One electron on the bare nuclei of C₄H₄O (SMILES C#CC1CO1)

The 9 nuclei of C₄H₄O are fixed by this idealized Z-matrix, in bohr and degrees:
C1
C2 C1 2.25
C3 C2 2.7 C1 180
C4 C3 2.85 C2 120
O5 C4 2.7 C3 58 C2 100
H6 C1 2 C2 180
H7 C3 2.05 C2 117 C4 −155
H8 C4 2.05 C3 118 O5 105
H9 C4 2.05 C3 119 O5 −105
One nonrelativistic electron in ℝ³ has H = −½Δ − Σ Zᵢ/rᵢ in atomic units. We enclose the deepest levels of this ion, C₄H₄O³⁵⁺.

Bounds are rounded outwards (lower ones down, upper ones up). Percentages come from the printed numbers.

Near a nucleus Z, the other 8 attract by Φ + U₁ + U₂ + …, where the multipole Uₗ has the angular mean square (Mₗrˡ)²/(2l+1), so M₁ is the field. Its 1s level should be near e = −Z²/2 − Φ. Distances are shown rounded, but all sums use them unrounded.
C1: Φ = 6/2.25 + 6/4.95 + 6/6.84 + 8/6.50 + 1/2 + 1/6.16 + 1/8.67 + 1/6.80 ≈ 6.913, so e ≈ −24.913. The fields, 1.2 from C2, 0.25 from H6, 0.24 from C3, 0.19 from O5 and 4 more, combine to M₁ = 1.53; M₂ = 0.746 and M₃ = 0.187.
C2: Φ = 6/2.25 + 6/2.7 + 6/4.81 + 8/4.50 + 1/4.25 + 1/4.06 + 1/6.56 + 1/5.23 ≈ 8.740, so e ≈ −26.740. The fields, 1.2 from C1, 0.82 from C3, 0.40 from O5, 0.26 from C4 and 4 more, combine to M₁ = 0.379; M₂ = 0.943 and M₃ = 0.118.
C3: Φ = 6/4.95 + 6/2.7 + 6/2.85 + 8/2.69 + 1/6.95 + 1/2.05 + 1/4.22 + 1/4.24 ≈ 9.614, so e ≈ −27.614. The fields, 1.1 from O5, 0.82 from C2, 0.74 from C4, 0.24 from C1 and 4 more, combine to M₁ = 1.27; M₂ = 0.463 and M₃ = 0.287.
C4: Φ = 6/6.84 + 6/4.81 + 6/2.85 + 8/2.7 + 1/8.73 + 1/4.22 + 2×1/2.05 ≈ 8.521, so e ≈ −26.521. The fields, 1.1 from O5, 0.74 from C3, 0.26 from C2, 0.24 from H8 and 4 more, combine to M₁ = 1.68; M₂ = 0.438 and M₃ = 0.227.
O5: Φ = 6/6.50 + 6/4.50 + 6/2.69 + 6/2.7 + 1/8.38 + 2×1/4.05 + 1/4.06 ≈ 7.567, so e ≈ −39.567. The fields, 0.83 from C3, 0.82 from C4, 0.30 from C2, 0.14 from C1 and 4 more, combine to M₁ = 1.81; M₂ = 0.403 and M₃ = 0.120.

Cutting space into disjoint balls and their exterior, with Neumann conditions, lowers every level. For a nucleus alone in a ball of radius d, the slopes of hydrogen's regular s and p solutions at Zd give floors, in units of Z²: O (d = 1) has its first two levels above −0.501×64 and −0.159×64; C (d = 0.9) has its first two levels above −0.504×36 and −0.183×36; H (d = 0.6) has no level under −2.557. In O5's ball the others attract by at most Σ Z/(distance − 1) ≈ 6/5.50 + 6/3.50 + 6/1.69 + 6/1.7 + 1/7.38 + 2×1/3.05 + 1/3.06, which rounds up to 11.0. The exterior's potential is harmonic, so it is lowest on some ball's surface. For each ball, here are that attraction, the floors under its first two levels, and the floor under the potential on its surface.
ball | others | first | second | surface
C1 | 9.8 | −28.0 | −16.4 | −16.5
C2 | 12.6 | −30.8 | −19.2 | −19.3
C3 | 14.0 | −32.2 | −20.6 | −20.7
C4 | 12.3 | −30.5 | −18.9 | −19.0
O5 | 11.0 | −43.1 | −21.2 | −19.0
H7 (the worst H) | 11.5 | −14.1 | – | −13.2
So at most 5 levels lie under ρ = −21.2, set by O5's second level, and the ground energy is at least −43.1, against −648 for the united atom.

With that count, Temple's lower bound lies about σ²/(−21.2 − e) under the energy of a trial function with variance σ². A plain 1s has σ² ≈ M₁²/Z² + 9M₂²/2Z⁴ + 45M₃²/Z⁶. The factor 1 + Σ Uₗ(1/(lZ²) + r/((l+1)Z)), over l ≤ L, cancels those multipoles and gains about 9M₁²/4Z⁴ + 15M₂²/2Z⁶ + 525M₃²/8Z⁸.
C1: σ² ≈ 1.53²/36 + 0.746²/288 + 0.187²/1037 ≈ 0.067, and with every remainder bounded it is at most 0.068, costing 0.068/3.71 = 0.018. Polarizing gains 0.0041 + 8.9×10⁻⁵ + 1.4×10⁻⁶, and leaves σ² ≤ 0.0030, 0.00031, 0.00023 for L = 1, 2, 3.
C2: σ² ≈ 0.379²/36 + 0.943²/288 + 0.118²/1037 ≈ 0.0071, and with every remainder bounded it is at most 0.0073, costing 0.0073/5.54 = 0.0013. Polarizing gains 0.00025 + 0.00014 + 5.4×10⁻⁷, and leaves σ² ≤ 0.0033, 4.4×10⁻⁵, 3.1×10⁻⁵ for L = 1, 2, 3.
C3: σ² ≈ 1.27²/36 + 0.463²/288 + 0.287²/1037 ≈ 0.046, and with every remainder bounded it is at most 0.046, costing 0.046/6.41 = 0.0072. Polarizing gains 0.0028 + 3.4×10⁻⁵ + 3.2×10⁻⁶, and leaves σ² ≤ 0.0011, 0.00019, 8.2×10⁻⁵ for L = 1, 2, 3.
C4: σ² ≈ 1.68²/36 + 0.438²/288 + 0.227²/1037 ≈ 0.079, and with every remainder bounded it is at most 0.080, costing 0.080/5.32 = 0.015. Polarizing gains 0.0049 + 3.1×10⁻⁵ + 2.0×10⁻⁶, and leaves σ² ≤ 0.0015, 0.00031, 0.00024 for L = 1, 2, 3.
O5: σ² ≈ 1.81²/64 + 0.403²/910 + 0.120²/5825 ≈ 0.051, and with every remainder bounded it is at most 0.052, costing 0.052/18.4 = 0.0028. Polarizing gains 0.0018 + 4.6×10⁻⁶ + 5.6×10⁻⁸, and leaves σ² ≤ 0.00029, 2.8×10⁻⁵, 2.5×10⁻⁵ for L = 1, 2, 3.

Lehmann's method treats the 5 functions together: if (H−λ)(H−ρ) is negative on the span of m of them, m levels lie between λ and ρ. Terms between sites are bounded by Cauchy–Schwarz. This and Ritz's upper bounds take 0.6 s of interval arithmetic. The table has each level's enclosure without polarization, its widths before rounding as L grows, and the best enclosure.
level | near | L=0 | widths at L=1, 2, 3 | best | width/Φ
1 | O5 | [−39.5695, −39.5667] | 2×10⁻⁵, 1×10⁻⁶, 1×10⁻⁶ | [−39.568510, −39.568507] | 4×10⁻⁵%
2 | C3 | [−27.6209, −27.6136] | 0.0002, 3×10⁻⁵, 1×10⁻⁵ | [−27.61655, −27.61653] | 0.0002%
3 | C2 | [−26.7418, −26.7404] | 0.0006, 1×10⁻⁵, 8×10⁻⁶ | [−26.740848, −26.740838] | 0.0001%
4 | C4 | [−26.537, −26.520] | 0.0003, 5×10⁻⁵, 4×10⁻⁵ | [−26.52599, −26.52594] | 0.0006%
5 | C1 | [−24.932, −24.912] | 0.0008, 8×10⁻⁵, 7×10⁻⁵ | [−24.91715, −24.91708] | 0.001%

The C levels spread over at least 2.69, from C3 up to C1. To more digits C4's e is in [−26.5209611, −26.5209610], so level 4 lies between 0.00497 and 0.00503 below it. The balls' −43.1 was 8.9% too low.